Heat-bath dynamics of the paths of a 4-state Markov chain

A doubly infinite sequence of the letters a, b, c, d is a stationary Markov chain, whose transition matrix is [[2,0,2,1], [3,1,0,1], [1,1,2,1], [1,1,1,2]]/5. At rate 1 each site is redrawn given all the others. Bound the generator's gap Δ in equilibrium.

All bounds are rounded outwards (lower ones down, upper ones up). The percentage width comes from the printed bounds, as does the percentage after “at least”, which is rounded down.

Minus the generator is H = Σhᵢ, with projectors hᵢ = 1 − (conditional average over site i). In each context, with a dot for that site, the odds of a:b:c:d are
4:0:2:1 in a·a
0:0:2:1 in a·b
4:0:4:1 in a·c
1:0:1:1 in a·d d·c
6:3:0:1 in b·a
0:1:0:1 in b·b
6:0:0:1 in b·c
3:1:0:2 in b·d
2:3:2:1 in c·a
0:1:2:1 in c·b
2:0:4:1 in c·c
1:1:2:2 in c·d
2:3:1:2 in d·a
0:1:1:2 in d·b
1:1:1:4 in d·d
The moves connect all fillings of 2 or more sites, so only constants are invariant.

Path coupling gives Δ ≥ κ if a one-site difference between two copies always heals faster, by κ, than it spreads. The same update rule extends to forbidden configurations, so the copies may pass through those. The difference heals at rate 1, and spreads at the total variation by which it shifts a neighbour's law. When the site beyond is a, b, c, d, that is:
difference | left | right | worst total
a/b | 4/7, 3/5, 3/8, 3/8 | 23/70, 2/3, 4/9, 1/3 | 19/15
a/c | 10/63, 3/10, 3/8, 3/8 | 3/8, 1/4, 10/63, 1/6 | 3/4
a/d | 5/21, 7/30, 7/24, 19/56 | 27/56, 5/12, 2/9, 8/21 | 23/28
b/c | 4/9, 6/7, 5/14, 5/12 | 7/20, 1/2, 4/7, 1/3 | 10/7
b/d | 1/3, 1/2, 1/4, 3/14 | 7/20, 1/4, 11/21, 8/21 | 43/42
c/d | 2/9, 5/14, 5/14, 8/21 | 1/8, 1/4, 5/21, 5/21 | 53/84
So κ = 1 − 10/7 = −3/7, which fails.

H² is H plus anticommutators, and only nearby ones can be negative. They obey {hᵢ,hⱼ} ≥ −c(hᵢ + hⱼ), with c the largest canonical correlation below 1 between the two sites, given the rest. The leading cases, one for each nonzero value:
context | joint weights | c²
a··a | [[8,0,4,2], [0,0,0,0], [4,6,4,2], [2,3,1,2]] | 14112x² − 3292x + 67 = 0, x = 0.211
b··a | [[12,0,6,3], [6,3,0,1], [0,0,0,0], [2,3,1,2]] | 78400x² − 25052x + 1161 = 0, x = 0.263
b··b | [[0,0,6,3], [0,1,0,1], [0,0,0,0], [0,1,1,2]] | 672x² − 268x + 1 = 0, x = 0.395
b··c | [[12,0,12,3], [6,0,0,1], [0,0,0,0], [2,0,2,2]] | (21x − 1)(70x − 9) = 0, x = 9/70
b··d | [[6,0,6,6], [3,1,0,2], [0,0,0,0], [1,1,1,4]] | 4410x² − 1049x + 49 = 0, x = 0.174
c··b | [[0,0,2,1], [0,1,0,1], [0,2,4,2], [0,1,1,2]] | 1008x² − 215x + 6 = 0, x = 0.180
c··c | [[4,0,4,1], [6,0,0,1], [4,0,8,2], [2,0,2,2]] | 74088x² − 18361x + 631 = 0, x = 0.207
d··a | [[4,0,2,1], [6,3,0,1], [2,3,2,1], [4,6,2,4]] | 376320x³ − 87872x² + 5720x − 75 = 0, x = 0.123
d··b | [[0,0,2,1], [0,1,0,1], [0,1,2,1], [0,2,2,4]] | 4032x² − 908x + 21 = 0, x = 0.199
d··c | [[4,0,4,1], [6,0,0,1], [2,0,4,1], [4,0,4,4]] | 5292x² − 1315x + 58 = 0, x = 0.191
So c ≤ 0.629: H² ≥ (1 − 2c)H has coefficient −0.258 and fails.

The transfer matrix on a, b, c, d is [[2,0,2,1], [3,1,0,1], [1,1,2,1], [1,1,1,2]]/5. From (5x − 1)(x − 1)(25x² − 5x + 2) = 0 its top eigenvalue is 1, with left vector (14, 6, 13, 11) and right (1, 1, 1, 1). So P(aa) = 7/55, P(ac) = 7/55, P(ad) = 7/110, P(ba) = 9/110, P(bb) = 3/110, P(bd) = 3/110, P(ca) = 13/220, P(cb) = 13/220, P(cc) = 13/110, P(cd) = 13/220, P(da) = 1/20, P(db) = 1/20, P(dc) = 1/20, P(dd) = 1/10.

Upper bounds. A test function Σₓe^(ikx)uₓ gives Δ ≤ f/S, its Dirichlet form over its variance, per site. Below, [w] is 1 where the string w occurs and 0 elsewhere. For u = [ba] at k = π/2, f sums probability × rate × |change|² over one direction of each move that contributes: b(b→a)a 9/550 × 3/5 × 2; b(b→a)d 3/550 × 1/2 × 1; b(d→a)a 3/550 × 3/5 × 1; b(d→a)c 3/550 × 6/7 × 1; b(d→a)d 3/275 × 1/2 × 1; b(d→b)a 3/550 × 3/10 × 1; c(b→a)a 39/1100 × 1/4 × 1; c(c→b)a 13/550 × 3/8 × 1; c(d→b)a 13/1100 × 3/8 × 1; d(b→a)a 3/100 × 1/4 × 1; d(c→b)a 1/100 × 3/8 × 1; d(d→b)a 1/50 × 3/8 × 1. S is the Fourier sum of the covariances at all distances. The best few distinct bounds from each length of string, with k the best multiple of π/2 or π/3 for each u:
u | mean | covariance at distance 0, 1, … | k | S | f | Δ ≤
[d] | 1/4 | 3/16, 3/80, 3/400 | 0 | 9/32 | 0.1678 | 0.597
[a] − [d] | 3/44 | 1091/1936, 211/1936, −93/48400 | 0 | 0.769 | 0.467 | 0.608
[b] − [c] | −7/44 | 787/1936, 591/9680, −829/48400 | π/3 | 0.501 | 0.323 | 0.645
[c] − [d] | 1/22 | 263/484, 259/2420, 239/12100 | 0 | 0.807 | 0.483 | 0.599
[ba] | 9/110 | 909/12100, −81/12100, −81/12100 | π/2 | 0.08926 | 603/7700 | 0.878
[dd] | 1/10 | 9/100, 3/100, 3/500 | 0 | 33/200 | 617/4200 | 617/693
Optimizing u on 2, 3, 4, 5 sites (10, 35, 123, 432 parameters, 0.8 s) gives Δ ≤ 0.434, 0.423, 0.422, 0.422 at k = 3π/8.

Lower bounds. Let εₘ be the least nonzero level of m consecutive terms with the worst fixed boundary. Terms more than 1 apart commute, so their products are ≥ 0, and ‖h‖ ≤ 1. Squaring the block and adding its translates, as Knabe did, then gives Δ ≥ (mεₘ − 1)/(m − 1). Gosset and Mozgunov's weights j(m + 1 − j) on the terms give (25/21)(ε₄ − 1/5) at m = 4. A semidefinite program also finds a γ for which H² − γH splits into positive m-term pieces and positive distant products, so Δ ≥ γ.
m | largest matrix | εₘ ≥ | that boundary | Knabe | Gosset–Mozgunov | unknowns in the program | γ | seconds
2 | 14 | 0.3714 | b…b | none | none | 54 | 0.261 | 0.07
3 | 49 | 0.4468 | b…a | 0.1702 | 0.203 | 877 | 0.407 | 0.4
4 | 172 | 0.4420 | b…a | 0.256 | 0.288 | – | not run | 0.08

So 0.407 ≤ Δ ≤ 0.422, a width of 3.6% of the upper bound. The level ε₄ exceeds Δ by at least 4.7%.